Hydrogen in a spherical cavity: Temple and Lehmann bounds

In atomic units, H = −½∇² − 1/r acts in the 3D continuum region r < 1.5, with ψ = 0 at r = 1.5. Enclose E, the lowest level with ℓ = 1. Levels are counted within that sector.

Bounds, including intermediate ones, are rounded outwards (lower ones down, upper ones up). Gaps and percentages come from the printed numbers.

If E < ρ ≤ E₂, the second level, then (H − E)(H − ρ) ≥ 0. That gives Temple's E ≥ ⟨H⟩ − variance/(ρ − ⟨H⟩) whenever ⟨H⟩ < ρ. Removing the wall at r = 1.5 lowers every level, to the Coulomb level n = 1 + 2 = 3, so E₂ ≥ −1²/(2·3²) ≥ −0.05556. A share 0.097 of the kinetic energy holds −1/r above its level n = 2, −0.125/0.097. The other 0.903 sees the empty cavity, whose second level exceeds 13.26, so E₂ ≥ 0.903·13.26 − 0.125/0.097 ≥ 10.68. The tangent 1/r ≤ (11/32)/r² + 8/11 turns the empty cavity's Bessel order 3/2 into 5/4. That function's second positive zero exceeds 7.372, so E₂ ≥ 7.372²/4.5 − 8/11 ≥ 11.34. Rounding down, take ρ = 11.3.

Put r = 1.5x and write the radial function as r f(x). On 0 < x < 1,
  Hf = [−2x f″ − 8f′ − 6f]/(9x).
The measure is x⁴ dx, and f needs f(1) = 0. The first three basis functions are
  f₁ = 1 − x,  Hf₁ = (2/9)/x + 2/3
  f₂ = x − x²,  Hf₂ = −(8/9)/x + 14/9 + (2/3)x
  f₃ = x² − x³,  Hf₃ = −20/9 + (10/3)x + (2/3)x²
i, j | ⟨fᵢ, fⱼ⟩ | ⟨fᵢ, Hfⱼ⟩ | ⟨Hfᵢ, Hfⱼ⟩
1, 1 | 1/105 | 1/30 | 218/1215
1, 2 | 1/168 | 22/945 | 223/1215
2, 2 | 1/252 | 73/3780 | 388/1701
1, 3 | 1/252 | 13/756 | 106/567
2, 3 | 1/360 | 1/63 | 283/1134
3, 3 | 1/495 | 53/3780 | 163/567

Alone, f₁ has ⟨H⟩ = 7/2 ≈ 3.500 and variance 6.590. Subtracting 6.590/7.8 ≈ 0.845 gives E ≥ 2.655.
The 2×2 secular equation 135ε² − 2232ε + 5816 = 0 has roots 3.2412 and 13.293 (rounded up), so E ≤ 3.2412. Lehmann's vector, which maximizes the Temple bound, is near
  f = 3f₁ − 2f₂ = 3 − 5x + 2x²,
  Hf = (22/9)/x − 10/9 − (4/3)x,
with ⟨H⟩ = 185/57 ≈ 3.2456 and variance 0.2340. Subtracting 0.2340/8.054 ≈ 0.0291 gives E ≥ 3.2165.
The 3×3 secular equation 18ε³ − 819ε² + 8980ε − 21076 = 0 has roots 3.2321, 11.949 and 30.320 (rounded up), so E ≤ 3.2321. Lehmann's vector is near
  f = 13f₁ + 3f₂ − 9f₃ = 13 − 10x − 12x² + 9x³,
  Hf = (2/9)/x + 100/3 − 28x − 6x²,
with ⟨H⟩ = 53746/16557 ≈ 3.2461 and variance 0.1401. Subtracting 0.1401/8.054 ≈ 0.0174 gives E ≥ 3.2287.

More polynomials close the gap, which is given relative to Δ = E₂ − E ≈ 8.45:
functions | Ritz upper | Temple with Ritz's vector | Lehmann lower | gap/Δ | seconds
1 | 3.51 | 2.65 | 2.65 | 0.10 | 0.001
2 | 3.242 | 3.207 | 3.216 | 0.0031 | 0.002
3 | 3.2321 | 3.2211 | 3.2287 | 4.0e-4 | 0.002
4 | 3.231058 | 3.230985 | 3.231021 | 4.4e-6 | 0.003
6 | 3.231051405 | 3.231051378 | 3.231051388 | 2.0e-9 | 0.006

The lower bound that each floor gives, with three functions (the last is min Hψ/ψ for a polynomial with one node):
floor | ρ | Lehmann
free atom | −0.05556 | no bound
shared kinetic energy | 10.68 | 3.22773
inverse-square tangent | 11.34 | 3.22885
local energy | 11.67 | 3.22958
At ρ = 11.3, raising the lower bound from 3.2287 to 3.231051388 closes 69% of the 3-function gap.

Local-energy bounds on the lowest level at four values of ℓ:
ℓ | lower | upper
0 | 0.4370 | 0.4371
1 | 3.2310 | 3.2311
2 | 6.2848 | 6.2849
3 | 9.8369 | 9.8370
So E lies above the lowest level of ℓ = 0, and below every level of ℓ = 2 and 3.